A parabolic quantum dot with Rashba coupling in a magnetic field

An electron in the continuum plane has H = ½π² + 18r² + 2(σ_xπ_y − σ_yπ_x) + σ_z, with π = p + 1.75(−y, x) for a field B = 3.5, Pauli matrices σ and ħ = m = e = 1. Enclose E, the lowest level with J = L_z + σ_z/2 = −5/2.

Bounds, including intermediate ones, are rounded outwards (lower ones down, upper ones up). Relative gaps and percentages come from the printed numbers.

The Fock–Darwin frequencies are Ω = √(36 + 3.0625) = 6.25 and Ω ± B/2 = 8 and 4.5. With n₊ and n₋ circular quanta, L_z = n₊ − n₋ and the energy is 6.25 + 8n₊ + 4.5n₋ + σ_z. The coupling raises n₊ while turning ↑ to ↓, with the squared element (2·8)²(n₊ + 1)/6.25 = 40.96(n₊ + 1), and raises n₋ while turning ↓ to ↑, with 12.96(n₋ + 1). The sector is a chain with energies aᵢ and bonds bᵢ from i to i + 1:
i | n₊, n₋, spin | aᵢ | bᵢ²
0 | 0, 2, ↓ | 14.25 | 38.88
1 | 0, 3, ↑ | 20.75 | 40.96
2 | 1, 3, ↓ | 26.75 | 51.84
3 | 1, 4, ↑ | 33.25 | 81.92
4 | 2, 4, ↓ | 39.25 | 64.8
5 | 2, 5, ↑ | 45.75 | 122.88
6 | 3, 5, ↓ | 51.75 | 77.76
7 | 3, 6, ↑ | 58.25 | 163.84

Read as a gauge field, the coupling costs 4, and the diamagnetic inequality gives H ≥ 6 − 4 − 1 = 1. Completing a square on each mode instead leaves 6.25 + 1 − 5.12 for ↑ and 6.25 − 1 − 2.88 for ↓, so H ≥ 2.13.

Cutting the chain gives upper bounds. For lower bounds, Cauchy–Schwarz trades each bond b of the tail for shifts −w and −b²/w of its two sites. If the tail then stays above ε, there are at most as many levels below ε as negative pivots dᵢ = aᵢ − ε − bᵢ²/dᵢ₊₁.

Keep 3 sites, with w alternating between 2.6 and 3.3 from b₂ on. Site 3 becomes 33.25 − 3.3 − 51.84/2.6 ≥ 10.01, and site 4 becomes 39.25 − 2.6 − 81.92/3.3 ≥ 11.82. Every two sites these rise by 7.5 and 0.088. At ε = 9.59:
  d₂ = 17.16 − 2.6 ≈ 14.56
  d₁ = 11.16 − 40.96/14.56 ≈ 8.3468
  d₀ = 4.66 − 38.88/8.3468 ≈ 0.0019
With no negative pivots, E ≥ 9.59. The plain cut at ε = 9.74 has
  d₂ = 17.01
  d₁ = 11.01 − 40.96/17.01 ≈ 8.602
  d₀ = 4.51 − 38.88/8.602 ≈ −0.0099
With one negative pivot, E ≤ 9.74.

Keep 6 sites, with w alternating between 3.3 and 1.8 from b₅ on. Site 6 becomes 51.75 − 1.8 − 122.88/3.3 ≥ 12.71363, and site 7 becomes 58.25 − 3.3 − 77.76/1.8 ≥ 11.75000. Every two sites these rise by 0.088 and 5.3. At ε = 9.59726:
  d₅ = 36.15274 − 3.3 ≈ 32.85274
  d₄ = 29.65274 − 64.8/32.85274 ≈ 27.680302
  d₃ = 23.65274 − 81.92/27.680302 ≈ 20.6932347
  d₂ = 17.15274 − 51.84/20.6932347 ≈ 14.6475734
  d₁ = 11.15274 − 40.96/14.6475734 ≈ 8.3563724
  d₀ = 4.65274 − 38.88/8.3563724 ≈ 0.0000034
With no negative pivots, E ≥ 9.59726. The plain cut at ε = 9.59741 has
  d₅ = 36.15259
  d₄ = 29.65259 − 64.8/36.15259 ≈ 27.860187
  d₃ = 23.65259 − 81.92/27.860187 ≈ 20.7121934
  d₂ = 17.15259 − 51.84/20.7121934 ≈ 14.6497165
  d₁ = 11.15259 − 40.96/14.6497165 ≈ 8.3566315
  d₀ = 4.65259 − 38.88/8.3566315 ≈ −0.0000024
With one negative pivot, E ≤ 9.59741.

In exact arithmetic, with gaps relative to the oscillator energy 6.25:
sites | first w | lower | upper | relative gap | seconds
1 | 4.9 | 9.3 | 14.3 | 0.80 | 0.04
2 | 3.3 | 9.4 | 10.5 | 0.18 | 0.04
3 | 2.6 | 9.59 | 9.74 | 0.024 | 0.04
4 | 3.3 | 9.594 | 9.617 | 0.0037 | 0.04
5 | 2 | 9.5972 | 9.5988 | 2.6e-4 | 0.04
6 | 3.3 | 9.59726 | 9.59741 | 2.4e-5 | 0.04
8 | 3.3 | 9.59727475 | 9.59727518 | 6.9e-8 | 0.04

The eigenstate's weights on sites 0 to 5 are about 0.59616, 0.33193, 0.06337, 0.00767, 8.2e-4 and 4.8e-5 (uncertified). They give ⟨σ_z⟩ ≈ −0.321. Second-order perturbation theory from site 0 gives 14.25 − 38.88/6.5 ≈ 8.268, which is below the best lower bound by 21% of 6.25.

The lowest level at six values of J:
J | without the coupling | lower | upper
3/2 | 15.25 | 8.39486 | 8.39487
1/2 | 7.25 | 2.88292 | 2.88293
−1/2 | 5.25 | 2.97738 | 2.97739
−3/2 | 9.75 | 6.14926 | 6.14927
−5/2 | 14.25 | 9.59727 | 9.59728
−7/2 | 18.75 | 13.19625 | 13.19626
Of these, J = 1/2 is the lowest. Any other J has n₊ ≥ 2 or n₋ ≥ 4, so its quanta carry at least 16. Completing squares with a share 0.55 of that energy absorbs the coupling, and leaves at least 6.25 + 0.45·16 + min(1 − 5.12/0.55, −1 − 2.88/0.55) ≥ 5.140, so J = 1/2 is the ground state.